A two-dimensional positive trion: a moment bootstrap for the energy, and which identities to add

Particles 1, 2 and 3 move in the xy plane with masses 2.5, 2.5 and 1 and charges 1, 1 and −1, and their centre of mass is at rest. The distances of 1 and 2 from 3 are a and b, and from each other u. Throughout, ∇² stands for Σ∇ᵢ²/mᵢ and ∇f·∇g for Σ∇ᵢf·∇ᵢg/mᵢ, summed over the moving particles. E is the ground-state energy. In units with ħ = 1, in which the Coulomb energy of unit charges at unit distance is 1,
  H = −∇²/2 + V, with V = −1/a − 1/b + 1/u.
A large variational calculation gives E ≈ −1.63789 (computed), and the continuum starts at −10/7. The task is to prove a lower bound without a basis set.

The configurations are |a − b| ≤ u ≤ a + b. The cosines of the triangle's angles at 1, 2 and 3 are c₁ = (a² + u² − b²)/(2au), c₂ = (b² + u² − a²)/(2bu) and c = (a² + b² − u²)/(2ab). The lowest state is unique and has no nodes, so it is a function of a, b and u that is symmetric in a and b. With Δ = ∇²,
  |∇a|² = 7/5, |∇b|² = 7/5, |∇u|² = 4/5, ∇a·∇b = c, ∇a·∇u = 2c₁/5, ∇b·∇u = 2c₂/5, Δa = 7/(5a), Δb = 7/(5b), Δu = 4/(5u).

Let ψ be the lowest state, ⟨X⟩ the mean of X with weight |ψ|², and g = ∇ ln ψ. For any function f, ⟨f(H − E)⟩ = 0, which after integrating by parts reads
  ⟨f|g|²/2 + f(V − E) − Δf/4⟩ = 0.
For any vector field Y, integrating by parts gives
  ⟨Y·g + div Y/2⟩ = 0,
where div(h∇v) = ∇h·∇v + hΔv. Here Y and ∇f must stay bounded near the charges, have no jumps, and grow at most like a power, so that no boundary term is left. The bootstrap keeps a few of these identities, forgets that they come from a wave function, and allows any probability distribution of the configuration and of g that satisfies them. The bound is the lowest energy of any allowed distribution. An identity that this distribution already satisfies can't improve it alone. One that it violates may not either, if other distributions tie with it. To prove a bound, add the identities with multipliers, so that f and Y become sums, and κ multiplies the virial theorem, ⟨|g|²/2 − V′/2⟩ = 0, where V′ is the derivative of V with respect to a dilation, which multiplies each term by its degree in length. Completing the square in g gives
  ⟨f(V − E) − κV′/2 − Δf/4 + div Y/2 − |Y|²/(2(f + κ))⟩ ≤ 0, provided that f ≥ 0 and f + κ ≥ 0.
So if the function in these brackets is nowhere negative with E₀ in place of E, then (E − E₀)⟨f⟩ ≥ 0, and E ≥ E₀. “Proved” means that this was verified rigorously for all configurations by Bernstein subdivision. Proved bounds are rounded down, and the gaps and their percentages come from the bounds and E as printed. Limits are for ε → 0⁺, and a vanishing probability can still add to a mean that is large there. The distributions are rounded, so they meet even the kept identities only to within about 3% of their terms.

Each round scans a list of 25 simple identities for single additions, taking each f with its matching Y. It also looks for groups, by adding all the identities up to some degree and, if they gain, dropping the least useful in turn. It sets aside additions that gain too little, are numerically doubtful, or would bring more than 8 new identities or 20 in all. Of the rest it keeps the one with the largest estimate of ln(old gap/new gap)/(n + 1), even if another has a better bound. Here n is the number of identities added, and the gap is to the computed E. Any other additions shown are picked afterwards, and only if their bounds are worse and don't nearly tie. The tests on the distributions also come afterwards, and play no part in the choice.

Start with (1) and (2):
  (1) f = 1: ⟨|g|²⟩/2 − ⟨1/a⟩ − ⟨1/b⟩ + ⟨1/u⟩ − E = 0.
  (2) Y = ∇a + ∇b: ⟨∇a·g⟩ + ⟨∇b·g⟩ + 7⟨1/a⟩/10 + 7⟨1/b⟩/10 = 0.
With f = 1 and Y = 1.43∇a + 1.43∇b, E ≥ −5 is proved, which leaves a gap of 3.4 to the computed E.
The allowed distribution with the lowest energy is about this one (computed), which no wave function has:
  probability 1 at a = 1/ε + 1, b = 1, u = 1/ε (particle 1 far away, in line on the same side of 3), with g = −1.43∇a − 1.43∇b
  probability 8.8ε at a = 1 + ε, b = ε, u = 1 (particle 2 at 3, in line on the same side of 3), with g = −1.43∇a − 1.43∇b

Round 1. Some of the candidate identities, tested on this distribution with E = −5:
  (3) The virial theorem, from ⟨[H, G]⟩ = 0 for the generator G of dilations: ⟨|g|²⟩/2 − ⟨1/a⟩/2 − ⟨1/b⟩/2 + ⟨1/u⟩/2 = 0.
    Here the left side is 4.91 + 0 − 4.90 + 0 ≈ 0.01.
  (4) f = a + b: ⟨(a + b)|g|²⟩/2 − 7⟨1/a⟩/20 − 7⟨1/b⟩/20 − 2 − ⟨a/b⟩ + ⟨a/u⟩ − ⟨b/a⟩ + ⟨b/u⟩ − E⟨a + b⟩ = 0.
    Here the left side tends to +∞.
  (5) Y = a∇b + b∇a: ⟨b∇a·g⟩ + ⟨a∇b·g⟩ + 7⟨a/b⟩/10 + 7⟨b/a⟩/10 + ⟨c⟩ = 0.
    Here the left side tends to −∞.
  (6) Y = ∇u: ⟨∇u·g⟩ + 2⟨1/u⟩/5 = 0.
    Here the left side is 0 + 0 ≈ 0.00.
Adding identities to those kept so far would give (computed):
  (3): no gain (meaning under about 1% of what is left to gain)
  (4) and (5): E ≥ −2.5
  (6): no gain
Keep (4) and (5). With f = 1 + 1.95a + 1.95b and Y = (2.42 + 3.7b)∇a + (2.42 + 3.7a)∇b, E ≥ −2.55 is proved, which leaves a gap of 0.91.
The allowed distribution with the lowest energy is about this one (computed), which no wave function has:
  probability 0.77 at a = 0.83, b = 0.2, u = 0.63 (in line on the same side of 3), with g = −1.05∇a − 1.83∇b
  probability 0.23 at a = 0.29, b = 0.29, u = 0.45 (102° apart as seen from 3), with g = −1.64∇a − 1.64∇b
  probability 2.4ε² at a = ε + ε², b = ε², u = ε (both at 3, in line on the same side of 3), with g = −2.42∇a − 2.42∇b
  probability 0.15ε² at a = 1/ε² + 1/ε, b = 1/ε, u = 1/ε² (both far away, in line on the same side of 3), with g = −1.9∇b

Round 2. Some of the candidate identities, tested on this distribution with E = −2.55:
  (3) as above.
    Here the left side is 4.62 − 0.86 − 3.52 + 0.87 ≈ 1.11.
  (7) f = u: ⟨u|g|²⟩/2 − ⟨1/u⟩/5 + 1 − ⟨u/a⟩ − ⟨u/b⟩ − E⟨u⟩ = 0.
    Here the left side is 3.16 − 0.35 + 1.00 − 0.94 − 2.78 + 1.88 ≈ 1.97.
  (8) Y = u∇a + u∇b: ⟨u∇a·g⟩ + ⟨u∇b·g⟩ + ⟨c₁ + c₂⟩/5 + 7⟨u/a⟩/10 + 7⟨u/b⟩/10 = 0.
    Here the left side is −2.09 − 2.35 + 0.07 + 0.66 + 1.95 ≈ −1.76.
  (9) Y = u∇u: ⟨u∇u·g⟩ + 4/5 = 0.
    Here the left side is 0.160 + 0.800 ≈ 0.960.
  (10) Y = a∇a + b∇b: ⟨a∇a·g⟩ + ⟨b∇b·g⟩ + 14/5 = 0.
    Here the left side is −2.52 − 0.69 + 2.80 ≈ −0.41.
  (6) as above.
    Here the left side is 0.006 + 0.693 ≈ 0.699.
Adding identities to those kept so far would give (computed):
  (3): E ≥ −2.37
  (6): E ≥ −2.43
  (7), (8), (9) and (10): E ≥ −1.90
  (8): E ≥ −2.41
Keep (7), (8), (9) and (10). Leaving one of them out would give, for example (computed):
  (7), (8) and (9) alone: E ≥ −2.08
  (7), (8) and (10) alone: E ≥ −2.21
With f = 1 + 0.06a + 0.06b + 2.66u and Y = (1.56 − 1.6a + 1.7b + 2.2u)∇a + (1.56 + 1.7a − 1.6b + 2.2u)∇b + 2u∇u, E ≥ −1.92 is proved, which leaves a gap of 0.28.

Round 3. Some of the candidate identities:
  (11) f = ab: ⟨ab|g|²⟩/2 − 7⟨a/b⟩/20 − 7⟨b/a⟩/20 − ⟨a⟩ + ⟨ab/u⟩ − ⟨b⟩ − ⟨c⟩/2 − E⟨ab⟩ = 0.
  (12) Y = ab∇a + ab∇b: ⟨ab∇a·g⟩ + ⟨ab∇b·g⟩ + 7⟨a⟩/5 + 7⟨b⟩/5 + ⟨ac⟩/2 + ⟨bc⟩/2 = 0.
  (13) f = a² + b²: ⟨(a² + b²)|g|²⟩/2 − 14/5 − ⟨a²/b⟩ + ⟨a²/u⟩ − ⟨a⟩ − ⟨b²/a⟩ + ⟨b²/u⟩ − ⟨b⟩ − E⟨a² + b²⟩ = 0.
  (14) Y = a²∇b + b²∇a: ⟨b²∇a·g⟩ + ⟨a²∇b·g⟩ + 7⟨a²/b⟩/10 + 7⟨b²/a⟩/10 + ⟨ac⟩ + ⟨bc⟩ = 0.
  (15) Y = a∇u + b∇u: ⟨(a + b)∇u·g⟩ + ⟨c₁ + c₂⟩/5 + 2⟨a/u⟩/5 + 2⟨b/u⟩/5 = 0.
Adding identities to those kept so far would give (computed):
  (11) and (12): E ≥ −1.875
  (6): E ≥ −1.867
  (15): E ≥ −1.901
  (3), (6), (13), (14) and (15): E ≥ −1.739
  (3): no gain
Keep (3), (6), (13), (14) and (15). Leaving one of them out would give, for example (computed):
  (3), (6), (13) and (14) alone: E ≥ −1.762
  (6), (13), (14) and (15) alone: E ≥ −1.767
With f = 1 + 0.52a + 0.52b + 4.44u + 1.02a² + 1.02b², Y = (3.884 − a + 3.6b + 3.33u + 1.6b²)∇a + (3.884 + 3.6a − b + 3.33u + 1.6a²)∇b + (−4 − 1.6a − 1.6b + 7.7u)∇u and κ = 3, E ≥ −1.743 is proved, which leaves a gap of 0.11.

Round 4. Some of the candidate identities:
  (16) f = u²: ⟨u²|g|²⟩/2 − 4/5 − ⟨u²/a⟩ − ⟨u²/b⟩ + ⟨u⟩ − E⟨u²⟩ = 0.
  (17) Y = u²∇a + u²∇b: ⟨u²∇a·g⟩ + ⟨u²∇b·g⟩ + 7⟨u²/a⟩/10 + 7⟨u²/b⟩/10 + 2⟨u(c₁ + c₂)⟩/5 = 0.
  (18) Y = a²∇a + b²∇b: ⟨a²∇a·g⟩ + ⟨b²∇b·g⟩ + 21⟨a⟩/10 + 21⟨b⟩/10 = 0.
Adding identities to those kept so far would give (computed):
  (16) and (17): no gain
  (17): no gain
  (11) and (12): E ≥ −1.719
  (18): E ≥ −1.730
Keep (11) and (12). Leaving one of them out would give, for example (computed):
  (11) alone: E ≥ −1.725
  (12) alone: E ≥ −1.732
With f = 1 + 1.191a + 1.191b + 4.4u + 1.031a² − 0.8ab + 1.031b², Y = (4.256 − 0.9a + 4b + 3.5u − 0.5ab + 1.5b²)∇a + (4.256 + 4a − 0.9b + 3.5u + 1.5a² − 0.5ab)∇b + (−4 − 2.5a − 2.5b + 9u)∇u and κ = 3, E ≥ −1.722 is proved, which leaves a gap of 0.084.
One more round was tried, but did not end in a better proved bound.

With 15 identities, the gap is 2.5% of the first one, and 40% of the binding energy.